Slowest relaxation of a stirred mixture of 4 species

N particles react by
A + C ⇌ A + D, k = 3 forward, 1 back
A + C ⇌ 2B, k = 4 forward, 1 back
A + D ⇌ 2B, k = 12 forward, 9 back
B + C ⇌ B + D, k = 9 forward, 3 back
2C ⇌ C + D, k = 9 forward, 3 back
2C ⇌ 2D, k = 27 forward, 3 back
C + D ⇌ 2D, k = 9 forward, 3 back
at rates k·nn′/N, or k·n(n − 1)/N for like reactants. Bound the master equation's least nonzero decay rate Δ, over all compositions, as N → ∞.

All bounds are rounded outwards (lower ones down, upper ones up). The percentage width comes from the printed bounds.

Write dp/dt = −Hp/N. Detailed balance holds at A:B:C:D = 1:2:1:3, so H is similar to a sum of positive terms hᵢⱼ, one for each pair of particles. It conserves n(B) + 2n(C) + 2n(D). Two particles: H = [[7,−1,−2], [−3,13,−18], [−4,−12,20]] on AC,AD,BB; H = [[9,−3], [−9,3]] on BC,BD; H = [[72,−3,−6], [−18,12,−6], [−54,−9,12]] on CC,CD,DD; and H = 0 on any other pair. So a pair term has norm at most 77.394.

Upper bounds. The fractions obey a′ = −4ac − 12ad + 10b², b′ = 8ac + 24ad − 20b², c′ = −7ac + ad + b² − 9bc + 3bd − 63c² − 6cd + 9d², d′ = 3ac − 13ad + 9b² + 9bc − 3bd + 63c² + 6cd − 9d². Near an equilibrium, linear observables are eigenfunctions up to an error of order 1/√N, so each nonzero eigenvalue x of the linearized dynamics is at least Δ. Among the species present, its matrix is minus the Jacobian. For absent species it is instead minus the rate matrix of one such particle in that background, which counts as lost when a reaction leaves two of them. A search for equilibria with low x gave these examples. By composition A:B:C:D,
1:0:0:0 has [[0,0,0,0], [0,0,0,0], [0,0,7,−1], [0,0,−3,13]], x²(x² − 20x + 88) = 0, so Δ ≤ 10 − 2√3 ≤ 6.53590.
0:0:1:3 has [[10,0,0,0], [0,0,0,0], [0,0,36,−12], [0,0,−36,12]], x²(x − 10)(x − 48) = 0, so Δ ≤ 10.
36:12:1:3 has [[10,−60,36,108], [−20,120,−72,−216], [1,−6,126,−30], [9,−54,−90,138]]/13, x²(169x² − 5122x + 35904) = 0, so Δ ≤ 11.01.
1:2:1:3 has [[40,−40,4,12], [−80,80,−8,−24], [4,−4,169,−55], [36,−36,−165,67]]/7, x²(49x² − 2492x + 29224) = 0, so Δ ≤ (178 − 2√615)/7 ≤ 18.35.
1:4:4:12 has [[160,−80,4,12], [−320,160,−8,−24], [16,−8,619,−205], [144,−72,−615,217]]/21, x²(147x² − 8092x + 90728) = 0, so Δ ≤ 15.68.

Lower bounds. H² sums products of pair terms that coincide (≥ 0), share one particle (T) or are disjoint (R ≥ 0). If T + tR ≥ κH for n particles and some fixed t, averaging over the n-subsets of N particles gives T + tR(n − 3)/(N − 3) ≥ κH(N − 2)/(n − 2). For large N the left side is at most H², so Δ ≥ κ/(n − 2). For n = 3, κ is the least generalized eigenvalue away from the zero mode. On the classes of connected states on which H acts:
AAC,AAD,ABB: H = [[14,−2,−2], [−6,26,−18], [−8,−24,20]], T = [[104,−40,4], [−120,344,−228], [16,−304,224]], κ² − 20κ + 88 = 0, κ = 10 − 2√3
ABC,ABD,BBB: H = [[16,−4,−6], [−12,16,−54], [−4,−12,60]], T = [[160,−24,−132], [−72,528,−2268], [−88,−504,2400]], 13κ² − 652κ + 5172 = 0, κ = 9.878
ACC,ACD,ADD,BBC,BBD: H = [[86,−4,−6,−2,0], [−24,32,−8,−18,−2], [−54,−12,38,0,−18], [−8,−12,0,38,−6], [0,−4,−24,−18,26]], T = [[2150,−182,−226,−140,128], [−1092,740,−340,−588,172], [−2034,−510,998,648,−540], [−560,−392,288,944,−288], [1536,344,−720,−864,528]], κ = 5.274
BCC,BCD,BDD: H = [[90,−6,−6], [−36,24,−12], [−54,−18,18]], T = [[2862,−342,−90], [−2052,612,−180], [−810,−270,270]], (κ − 15)(κ − 36) = 0, κ = 15
CCC,CCD,CDD,DDD: H = [[216,−6,−6,0], [−54,96,−12,−18], [−162,−36,36,−18], [0,−54,−18,36]], T = [[31266,−1260,−954,216], [−11340,4878,−504,−702], [−25758,−1512,1998,−540], [5832,−2106,−540,1026]], κ³ − 222κ² + 12384κ − 190080 = 0, κ = 26.21
So Δ ≥ 5.27.
For n = 4, t = 1, κ is the least generalized eigenvalue away from the zero mode. On the worst classes of connected states on which H acts:
AAAC,AAAD,AABB: H = [[21,−3,−2], [−9,39,−18], [−12,−36,20]], T + R = [[312,−120,8], [−360,1032,−456], [48,−912,448]], κ² − 40κ + 352 = 0, κ = 20 − 4√3
AABC,AABD,ABBB: H = [[23,−5,−6], [−15,29,−54], [−8,−24,60]], T + R = [[424,−88,−120], [−264,1400,−2952], [−160,−1312,3072]], 37κ² − 2616κ + 35648 = 0, κ = 18.43
AACC,AACD,AADD,ABBC,ABBD,BBBB: H = [[100,−5,−6,−2,0,0], [−30,52,−10,−18,−2,0], [−54,−15,64,0,−18,0], [−16,−24,0,45,−7,−12], [0,−8,−48,−21,39,−108], [0,0,0,−4,−12,120]], T + R = [[4704,−432,−448,−164,132,24], [−2592,2304,−864,−1056,160,432], [−4032,−1296,3360,756,−1236,1944], [−1312,−1408,672,1784,−328,−1008], [3168,640,−3296,−984,2760,−13392], [64,192,576,−336,−1488,12000]], κ = 17.00
ACCC,ACCD,ACDD,ADDD,BBCC,BBCD,BBDD: H = [[237,−7,−6,0,−2,0,0], [−63,123,−14,−18,−18,−2,0], [−162,−42,69,−21,0,−18,−2], [0,−54,−21,75,0,0,−18], [−12,−12,0,0,128,−9,−6], [0,−8,−24,0,−54,56,−18], [0,0,−4,−36,−54,−27,44]], T + R = [[40740,−1852,−1252,252,−568,140,24], [−16668,10788,−1460,−1812,−3696,92,496], [−33804,−4380,5340,−2100,2160,−1524,512], [6804,−5436,−2100,4956,1944,972,−1512], [−3408,−2464,480,432,10816,−1200,−384], [5040,368,−2032,1296,−7200,3392,−1248], [1296,2976,1024,−3024,−3456,−1872,2112]], κ = 17.15
So Δ ≥ 6.53589.

Lower bounds on Δ as n grows. Knabe's version uses only the n-particle gap ε and the pair term's norm, and the other columns are κ/(n − 2):
n | largest matrix | gap ε of H ≥ | Knabe (ε − 77.394)/(n − 2) | t = 0 | t = 1 | t = 100 | seconds
3 | 5 | 16 | none | 5.27 | 5.27 | 5.27 | 0.06
4 | 7 | 23.26 | none | 6.53589 | 6.53589 | 6.53589 | 0.07
5 | 9 | 30.3 | none | 6.53589 | 6.53589 | 6.53589 | 0.1
7 | 15 | 44 | none | 6.53589 | 6.53589 | 6.53589 | 0.1
10 | 26 | 64.11 | none | 6.53589 | 6.53589 | 6.53589 | 0.2
15 | 51 | 97.19 | 1.52 | 6.53589 | 6.53589 | 6.53589 | 0.4
25 | 126 | 162.8 | 3.71 | 6.53589 | 6.53589 | 6.53589 | 2

So 6.53589 ≤ Δ ≤ 6.53590, a width of under 0.001% of the upper bound. A worst state (uncertified) at n = 25, t = 100 has mean composition 96:<1:4:<1%, against 100:0:0:0% for the best equilibrium above.